Two electrons and a fixed charge of 1.2, lowest ¹Pᵉ state: bounding the angular correlation from both sides by a moment bootstrap

Electrons 1 and 2 move around a fixed nucleus of charge 1.2. Their distances from it are a and b, and from each other u, and ∇ acts on the coordinates of both. E is the lowest level with orbital angular momentum 1 and even parity whose spatial wave function is symmetric in 1 and 2. In atomic units
  H = −∇²/2 + V, with V = −6/(5a) − 6/(5b) + 1/u.
Take it as known from a trial state that E ≤ −0.18501. The trial state's other means are not bounds, however. The task is to bound the angular correlation in the exact state, without a basis set.

Use Hylleraas's coordinates s = a + b, t = a − b and u. Let p = ab, and let c = (a² + b² − u²)/(2ab) be the cosine of the angle at the nucleus. So V = 1/u − 6s/(5p), and the configurations are |t| ≤ u ≤ s. The Cartesian coordinates x₁, y₁, x₂, y₂ are measured from the nucleus. The lowest state with angular momentum 0 about the z axis is unique and has no nodes beyond those that its symmetry forces, so it is χ times a function of s, t and u that is even in t, where χ = (x₁y₂ − y₁x₂)st. As ∇²χ = 0, ∇²(χf) = χΔf, where Δf = ∇²f + 2∇χ·∇f/χ. Then
  |∇s|² = 2, |∇t|² = 2, |∇u|² = 2, ∇s·∇t = 0, ∇s·∇u = s(1 − c)/u, ∇t·∇u = t(1 + c)/u, Δs = 4/s + 4s/p, Δt = 4/t − 4t/p, Δu = 12/u.
The quantity to bound is the mean of O = c. In the trial state, which comes from a large variational calculation, this mean is about −0.026 (computed).

Let ψ be the lowest state, ⟨X⟩ the mean of X with weight |ψ|², and g = ∇ ln(ψ/χ). For any function f, ⟨f(H − E)⟩ = 0, which after integrating by parts reads
  ⟨f|g|²/2 + f(V − E) − Δf/4⟩ = 0.
For any vector field Y, integrating by parts gives
  ⟨Y·g + div Y/2⟩ = 0,
where div includes the weight |χ|², so that div(h∇v) = ∇h·∇v + hΔv. Here Y and ∇f must stay bounded near the charges, have no jumps, and grow at most like a power, so that no boundary term is left. The bootstrap keeps a few of these identities, forgets that they come from a wave function, and allows any probability distribution of the configuration and of g that satisfies them. The bound is the most extreme mean of any allowed distribution. An identity that this distribution already satisfies can't improve it alone. One that it violates may not either, if other distributions tie with it. To prove a bound, add the identities with multipliers, so that f and Y become sums, and κ multiplies the virial theorem, ⟨|g|²/2 − V′/2⟩ = 0, where V′ is the derivative of V with respect to a dilation, which multiplies each term by its degree in length. Completing the square in g gives
  ⟨f(V − E) − κV′/2 − Δf/4 + div Y/2 − |Y|²/(2(f + κ))⟩ ≤ 0, provided that f ≥ 0 and f + κ ≥ 0.
As f ≥ 0, this stays true with E raised to −0.18501. Call the function in these brackets U. Then if O + U ≥ C everywhere, ⟨O⟩ ≥ C, and if O − U ≤ C everywhere, ⟨O⟩ ≤ C. “Proved” means that this was verified rigorously for all configurations by Bernstein subdivision. Proved bounds are rounded outwards. Limits are for ε → 0⁺, and a vanishing probability can still add to a mean that is large there. The distributions are rounded, so they meet even the kept identities only to within about 3% of their terms.

Each round scans a list of 25 simple identities for single additions, taking each f with its matching Y. It also looks for groups, by adding all the identities up to some degree and, if they gain, dropping the least useful in turn. It sets aside additions that gain too little, are numerically doubtful, or would bring more than 8 new identities or 18 in all. Of the rest it keeps the one with the largest estimate of ln(old gap/new gap)/(n + 1), even if another has a better bound. Here n is the number of identities added, and the gap is to the trial state's mean of O. Any other additions shown are picked afterwards, and only if their bounds are worse and don't nearly tie. The tests on the distributions also come afterwards, and play no part in the choice.

First the lower bound. Start with (1) and (2):
  (1) f = 1: ⟨|g|²⟩/2 + ⟨1/u⟩ − 6⟨s/p⟩/5 − E = 0.
  (2) Y = ∇s: ⟨∇s·g⟩ + 2⟨1/s⟩ + 2⟨s/p⟩ = 0.
These alone give nothing beyond the range of O itself (computed).

Round 1. Some of the candidate identities:
  (3) Y = ∇u: ⟨∇u·g⟩ + 6⟨1/u⟩ = 0.
  (4) The virial theorem, from ⟨[H, G]⟩ = 0 for the generator G of dilations: ⟨|g|²⟩/2 + ⟨1/u⟩/2 − 3⟨s/p⟩/5 = 0.
  (5) f = u: ⟨u|g|²⟩/2 − 3⟨1/u⟩ + 1 − 6⟨su/p⟩/5 − E⟨u⟩ = 0.
  (6) Y = u∇s: ⟨u∇s·g⟩ + ⟨s(1 − c)/u⟩/2 + 2⟨u/s⟩ + 2⟨su/p⟩ = 0.
  (7) f = u²: ⟨u²|g|²⟩/2 − 7 + ⟨u⟩ − 6⟨su²/p⟩/5 − E⟨u²⟩ = 0.
  (8) Y = u²∇s: ⟨u²∇s·g⟩ + ⟨s(1 − c)⟩ + 2⟨u²/s⟩ + 2⟨su²/p⟩ = 0.
  (9) f = s: ⟨s|g|²⟩/2 − ⟨1/s⟩ + ⟨s/u⟩ − ⟨s/p⟩ − 6⟨s²/p⟩/5 − E⟨s⟩ = 0.
  (10) Y = t∇t: ⟨t∇t·g⟩ + 3 − 2⟨t²/p⟩ = 0.
Adding identities to those kept so far would give (computed):
  (3): no gain (meaning under about 1% of what is left to gain)
  (4): no gain
  (5) and (6): no gain
  (7) and (8): no gain
  (3), (5), (6), (9) and (10): ⟨O⟩ ≥ −0.36
Keep (3), (5), (6), (9) and (10). Leaving one of them out would give, for example (computed):
  (3), (5), (6) and (9) alone: no gain
  (3), (5), (6) and (10) alone: ⟨O⟩ ≥ −0.55
With f = 11.1 + 0.08s + 0.27u and Y = (7 + 0.09u)∇s − 0.12t∇t − 1.7∇u, ⟨O⟩ ≥ −0.38 is proved.

Round 2. Some of the candidate identities:
  (11) Y = u∇u: ⟨u∇u·g⟩ + 7 = 0.
  (12) Y = s∇u: ⟨s∇u·g⟩ + ⟨s(13 − c)/u⟩/2 = 0.
  (13) Y = tu∇t: ⟨tu∇t·g⟩ + ⟨t²(1 + c)/u⟩/2 + 3⟨u⟩ − 2⟨t²u/p⟩ = 0.
  (14) f = s²: ⟨s²|g|²⟩/2 − 3 + ⟨s²/u⟩ − 2⟨s²/p⟩ − 6⟨s³/p⟩/5 − E⟨s²⟩ = 0.
  (15) Y = t²∇s: ⟨t²∇s·g⟩ + 2⟨t²/s⟩ + 2⟨st²/p⟩ = 0.
Adding identities to those kept so far would give (computed):
  (7), (8), (11), (12), (13), (14) and (15): ⟨O⟩ ≥ −0.18
  (4): no gain
  (11): no gain
Keep (7), (8), (11), (12), (13), (14) and (15). Leaving one of them out would give, for example (computed):
  (7), (8), (11), (12), (13) and (14) alone: ⟨O⟩ ≥ −0.22
  (7), (8), (11), (12), (13) and (15) alone: ⟨O⟩ ≥ −0.29
With f = 14.323 − 0.15s + 0.114u + 0.002s² + 0.0355u² and Y = (8.52 − 0.09u − 0.003t² + 0.0161u²)∇s + (−0.08t − 0.0094tu)∇t + (−2.33 + 0.12s − 0.085u)∇u, ⟨O⟩ ≥ −0.186 is proved.
One more round was tried, but did not end in a better proved bound.

Now the upper bound. Start with (1) and (2).
These alone give nothing beyond the range of O itself (computed).

Round 1. Some of the candidate identities:
  (16) Y = s∇s: ⟨s∇s·g⟩ + 3 + 2⟨s²/p⟩ = 0.
Adding identities to those kept so far would give (computed):
  (4): no gain
  (3): no gain
  (3), (9), (10) and (16): ⟨O⟩ ≤ 0.25
Keep (3), (9), (10) and (16). Leaving one of them out would give, for example (computed):
  (3), (9) and (16) alone: no gain
  (3), (9) and (10) alone: no gain
With f = 0.52s and Y = (0.7 + 0.16s)∇s − 0.156t∇t + 1.4∇u, ⟨O⟩ ≤ 0.26 is proved.
The allowed distribution with the largest ⟨O⟩ is about this one (computed), which no wave function has:
  probability 1 at s = 24.3, t = 18.1, u = 20.6 (75° apart as seen from the nucleus), with g = −0.363∇s + 0.223∇t − 0.111∇u
  probability 1.7ε at s = 1/ε + 500, t = 1/ε, u = 1/ε + 500 (electron 1 far away, in line on opposite sides of the nucleus), with g = −0.308∇s + 0.3∇t

Round 2. Some of the candidate identities, tested on this distribution with E = −0.18501:
  (4) as above.
    Here the left side is 0.201 + 0.024 − 0.222 ≈ 0.003.
  (12) as above.
    Here the left side is −8.08 + 7.51 ≈ −0.57.
  (14) as above.
    Here the left side tends to +∞.
  (17) Y = s²∇s: ⟨s²∇s·g⟩ + 4⟨s⟩ + 2⟨s³/p⟩ = 0.
    Here the left side tends to −∞.
  (5) as above.
    Here the left side is 4.46 − 0.15 + 1.00 − 9.15 + 4.13 ≈ 0.29.
Adding identities to those kept so far would give (computed):
  (4): no gain
  (12): no gain
  (14) and (17): no gain
  (5): ⟨O⟩ ≤ 0.209
Keep (5). With f = 0.47s + 0.16u and Y = (0.5 + 0.2s)∇s − 0.18t∇t + 1.4∇u, ⟨O⟩ ≤ 0.22 is proved.
The allowed distribution with the largest ⟨O⟩ is about this one (computed), which no wave function has:
  probability 1 at s = 24, t = 17.7, u = 20.4 (77° apart as seen from the nucleus), with g = −0.364∇s + 0.219∇t − 0.096∇u
  probability 0.73ε² at s = 1/ε² + 1/ε, t = 0, u = 1/ε (both far away, in the same direction from the nucleus), with g = −0.426∇s
  probability 0.59ε at s = 1/ε + 500, t = 1/ε, u = 1/ε + 500 (electron 1 far away, in line on opposite sides of the nucleus), with g = −0.317∇s + 0.286∇t

Round 3. Some of the candidate identities, tested on this distribution with E = −0.18501:
  (6) as above.
    Here the left side is −17.0 + 0.5 + 1.7 + 14.9 ≈ 0.1.
  (4) as above.
    Here the left side is 0.200 + 0.025 − 0.219 ≈ 0.006.
  (7) as above.
    Here the left side tends to +∞.
  (8) as above.
    Here the left side tends to −∞.
  (18) f = t²: ⟨t²|g|²⟩/2 − 3 + ⟨t²/u⟩ + 2⟨t²/p⟩ − 6⟨st²/p⟩/5 − E⟨t²⟩ = 0.
    Here the left side tends to +∞.
  (15) as above.
    Here the left side tends to −∞.
  (19) f = su: ⟨su|g|²⟩/2 + ⟨s(c − 7)/u⟩/2 − ⟨u/s⟩ + ⟨s⟩ − ⟨su/p⟩ − 6⟨s²u/p⟩/5 − E⟨su⟩ = 0.
    Here the left side tends to +∞.
  (20) Y = su∇s: ⟨su∇s·g⟩ + ⟨s²(1 − c)/u⟩/2 + 3⟨u⟩ + 2⟨s²u/p⟩ = 0.
    Here the left side tends to −∞.
  (21) Y = st∇t: ⟨st∇t·g⟩ + 3⟨s⟩ − 2⟨st²/p⟩ = 0.
    Here the left side tends to +∞.
  (12) as above.
    Here the left side is −7.48 + 7.52 ≈ 0.04.
Adding identities to those kept so far would give (computed):
  (6): ⟨O⟩ ≤ 0.198
  (4): no gain
  (7), (8), (15), (18), (19), (20) and (21): ⟨O⟩ ≤ 0.103
  (12): no gain
Keep (7), (8), (15), (18), (19), (20) and (21). Leaving one of them out would give, for example (computed):
  (7), (8), (15), (18), (19) and (21) alone: ⟨O⟩ ≤ 0.155
  (7), (8), (15), (18), (19) and (20) alone: ⟨O⟩ ≤ 0.194
With f = 0.14 + 0.62s + 0.2u + 0.053su + 0.035t² − 0.0485u² and Y = (0.4 + 0.34s + 0.02su + 0.015t² − 0.0213u²)∇s + (−0.144t − 0.01st)∇t + 0.73∇u, ⟨O⟩ ≤ 0.108 is proved.
One more round was tried, but did not end in a better proved bound.

Together, −0.186 ≤ ⟨O⟩ ≤ 0.108.